Free energy of a spin-1 Heisenberg cluster on a ring of 6

Quantum spins a, b, c, d, e, f of size 1 have H = ΣJ S·S′ = a·b + c·d + e·f − (a·f + b·c + d·e). With ħ and Boltzmann's constant 1, bound F = −T ln Z at T = 1.

Bounds are rounded outwards (lower ones down, upper ones up), and the gaps between them come from the printed numbers.

There are 3⁶ = 729 states. With X = S(S + 1) = 2, the means mₙ of Hⁿ over them are m₁ = 0, m₂ = ΣJ²XX′/3 = (3×2² + 3×2²)/3 = 8 and, with no triangles, m₃ = −ΣJ³XX′/6 = −(3×2² − 3×2²)/6 = 0. Exact integer traces give the next ones as 496/3, 0, 127504/27, 0.

Adding angular momenta, a·b ≥ −2, −a·f ≥ −1, −b·c ≥ −1, c·d ≥ −2, −d·e ≥ −1 and e·f ≥ −2, so H ≥ −9. Likewise a·b ≤ 1, −a·f ≤ 2, −b·c ≤ 2, c·d ≤ 1, −d·e ≤ 2 and e·f ≤ 1, so H ≤ 9.

Z/729 is the mean over the spectrum of φ(x) = exp(−x), whose derivatives alternate in sign. A Gauss, Radau or Lobatto rule replaces the spectrum by a few weighted nodes with the same first K moments. It fixes none, one or both of those two ends as nodes, and the others are the roots of an orthogonal polynomial. By Hermite's remainder it overestimates Z if it has a node at −9, and otherwise underestimates it.
K = 2: Radau gives (8/89) φ(−9) + (81/89) φ(8/9) ≈ 728.37 + 0.37, so F ≥ −13.183.
   Radau gives (81/89) φ(−8/9) + (8/89) φ(9) ≈ 2.214 + 1×10⁻⁵, so F ≤ −7.386.
K = 3: Lobatto gives (4/81) φ(−9) + (73/81) φ(0) + (4/81) φ(9) ≈ 400.2 + 0.9 + 6×10⁻⁶, so F ≥ −12.586.
   Gauss, from the roots of x² − 8, gives 0.5000 φ(−2√2) + 0.5000 φ(2√2) ≈ 8.459 + 0.030, so F ≤ −8.730.
K = 4: Radau, from the roots of 219x² − 342x − 1448, gives 0.01570 φ(−9) + 0.6089 φ(−1.906) + 0.3754 φ(3.468) ≈ 127.2 + 4.1 + 0.01, so F ≥ −11.470.
   Radau, from the roots of 219x² + 342x − 1448, gives 0.3754 φ(−3.468) + 0.6089 φ(1.906) + 0.01570 φ(9) ≈ 12.04 + 0.09 + 2×10⁻⁶, so F ≤ −9.087.
K = 5: Lobatto, from the roots of 219x² − 1448, gives 0.0093303 φ(−9) + 0.49067 φ(−2√79278/219) + 0.49067 φ(2√79278/219) + 0.0093303 φ(9) ≈ 75.60 + 6.42 + 0.04 + 1×10⁻⁶, so F ≥ −11.000.
   Gauss, from the roots of 3x³ − 62x, gives 0.19355 φ(−√186/3) + (19/31) φ(0) + 0.19355 φ(√186/3) ≈ 18.24 + 0.61 + 0.002, so F ≤ −9.528.
K = 6: Radau, from the roots of x³ − 1.732x² − 17.96x + 11.45, gives 0.0034534 φ(−9) + 0.2749 φ(−3.795) + 0.57488 φ(0.6141) + 0.14680 φ(4.913) ≈ 27.98 + 12.23 + 0.31 + 0.001, so F ≥ −10.294.
   Radau, from the roots of x³ + 1.7320x² − 17.962x − 11.452, gives 0.14680 φ(−4.9134) + 0.5749 φ(−0.6141) + 0.27486 φ(3.795) + 0.0034534 φ(9) ≈ 19.98 + 1.06 + 0.01 + 4×10⁻⁷, so F ≤ −9.638.

Twenty traces took 0.3 s. Gaps are relative to −T ln 729 − F, which is 3.20 at the last row's midpoint, and some odd K are skipped.
K | F ≥ | F ≤ | gap
6 | −10.294 | −9.638 | 21%
7 | −10.074 | −9.746 | 10%
8 | −9.871 | −9.770 | 3.2%
9 | −9.830 | −9.789 | 1.3%
10 | −9.8024 | −9.7926 | 0.31%
12 | −9.79583 | −9.79514 | 0.022%
14 | −9.795383 | −9.795345 | 0.0012%
16 | −9.7953598 | −9.7953578 | 6.3×10⁻⁵%
For the lower bound at K = 6, the floor −7.15 from a certified diagonalization gives −9.972.

The susceptibility has χT = tr M²e^(−H/T)/Z, with M = ΣSᶻ. The same rules bound that trace, on the spectrum weighted by M², and it is divided by the opposite bound on Z. The mean of M² over all states is ΣX/3 = 4, that of M²H is (2/9)ΣJXX′ = 0, and higher powers of H give 200/9, 0, 9272/27, 0. With K = 12:
T | F ≥ | F ≤ | χT ≥ | χT ≤
4 | −27.350 | −27.349 | 3.717 | 3.718
2 | −15.056 | −15.055 | 3.081 | 3.082
1 | −9.796 | −9.795 | 1.915 | 1.918
1/2 | −7.96 | −7.86 | 0.73 | 1.13
1/4 | −8.19 | −7.13 | 0.004 | no useful bound